Four charged spinless bosons on a sphere around a monopole

Four charged spinless bosons move on a continuous sphere of radius R = 1.5 bohr, pierced evenly by two flux quanta (all Landau levels, no Zeeman term). In units of R and ħ²/mR², and with kinetic momenta π, H = Σ½πᵢ² + ΣV over six pairs, with V = 1.5/r along the chord r. E is the lowest level with L = 0.

Bounds are rounded outwards (lower ones down, upper ones up); a tiny safety margin can shift even round values. Gaps come from the printed numbers.

Shells l = 1, 2, 3, 4, … have energies 0.5, 2.5, 5.5, 9.5, … This symmetry first occurs in the configuration (1)⁴, and has 1, 2, 1, 1, 1, 2, 2, … multiplets at kinetic energies 2, 6, 7, 9, 10, 11, 12, … So r ≤ 2 gives E ≥ 2 + 6 × 0.75 = 6.5.

In Legendre polynomials 1/r = ΣPₖ and r = 4/3 − (4/5)P₁ − (4/21)P₂ − (4/45)P₃ − … By exchange symmetry and angular momentum J, that state and the first of some other symmetries have these numbers of pairs.
pair | J | ⟨1/r⟩ = ⟨P₀⟩ + ⟨P₁⟩ + … | ⟨r⟩ | L = 0 | L = 2 | L = 4 | L = 5
(1)², symmetric | 0 | 1 − 1/2 + 1/10 = 3/5 | 12/7 | 10/3 | 7/3 | 0 | 0
(1)², symmetric | 2 | 1 + 1/4 + 1/100 = 63/50 | 198/175 | 8/3 | 11/3 | 6 | 3
(1)(2), symmetric | 3 | 1 + 7/15 + 3/35 + 1/245 = 1144/735 | 416/441 | 0 | 0 | 0 | 3
For L = 0, first order is 2 + 1.5 × (2.0000 + 3.3600), so E ≤ 10.041. Bazley's V ≥ Π(ΠV⁻¹Π)⁻¹Π, with Π projecting on this configuration, puts 1/⟨r⟩ for ⟨1/r⟩, giving 2 + 1.5 × (1.9444 + 2.3569) ≈ 8.452, but the untouched levels start at 6, so only that much is proved.

Projecting V + c on all products under a kinetic cut leaves the others above cut − 6c. For example 1/(V + 2.7) ≈ 0.252 − 0.0607P₁ − 0.0377P₂ − 0.0257P₃ − … Against Rayleigh–Ritz there, relative to the Coulomb shift 7.45:
cut | multiplets | c | lower | upper | gap | time
7 | 3 | 0 | 7.000 | 9.779 | 37% | 30 ms
12 | 8 | 0.4 | 9.185 | 9.548 | 4.9% | 0.11 s
18 | 20 | 1.4 | 9.284 | 9.473 | 2.5% | 0.31 s
26 | 46 | 2.7 | 9.327 | 9.452 | 1.7% | 2.3 s
At the last cut c = 0 would give 9.290. Altogether 9.327 ≤ E ≤ 9.452. In the trial state's main configurations, the projected (and trial) state has weight 0.944 (0.926) in (1)⁴, 0.034 (0.041) in (1)²(2)², 0.011 (0.016) in (1)²(2)(3), 0.008 (0.010) in (1)³(3) and 0.002 (0.003) in (1)²(3)², and its pairs average P₁ ≈ −0.201 (−0.204), P₂ ≈ 0.020 (0.012) and P₃ ≈ −0.020 (−0.025).

The same method encloses those other symmetries' lowest levels.
symmetry | first in | first order | lowest level | against E
L = 2 | (1)⁴ | 2 + 1.5 × (1.4000 + 4.6200) ≈ 11.030 | [9.64, 9.79] | 0.188 to 0.463 above
L = 4 | (1)⁴ | 2 + 1.5 × (7.5600) ≈ 13.340 | [10.65, 10.84] | 1.198 to 1.513 above
L = 5 | (1)³(2) | 4 + 1.5 × (3.7800 + 4.6694) ≈ 16.674 | [13.53, 13.82] | 4.078 to 4.493 above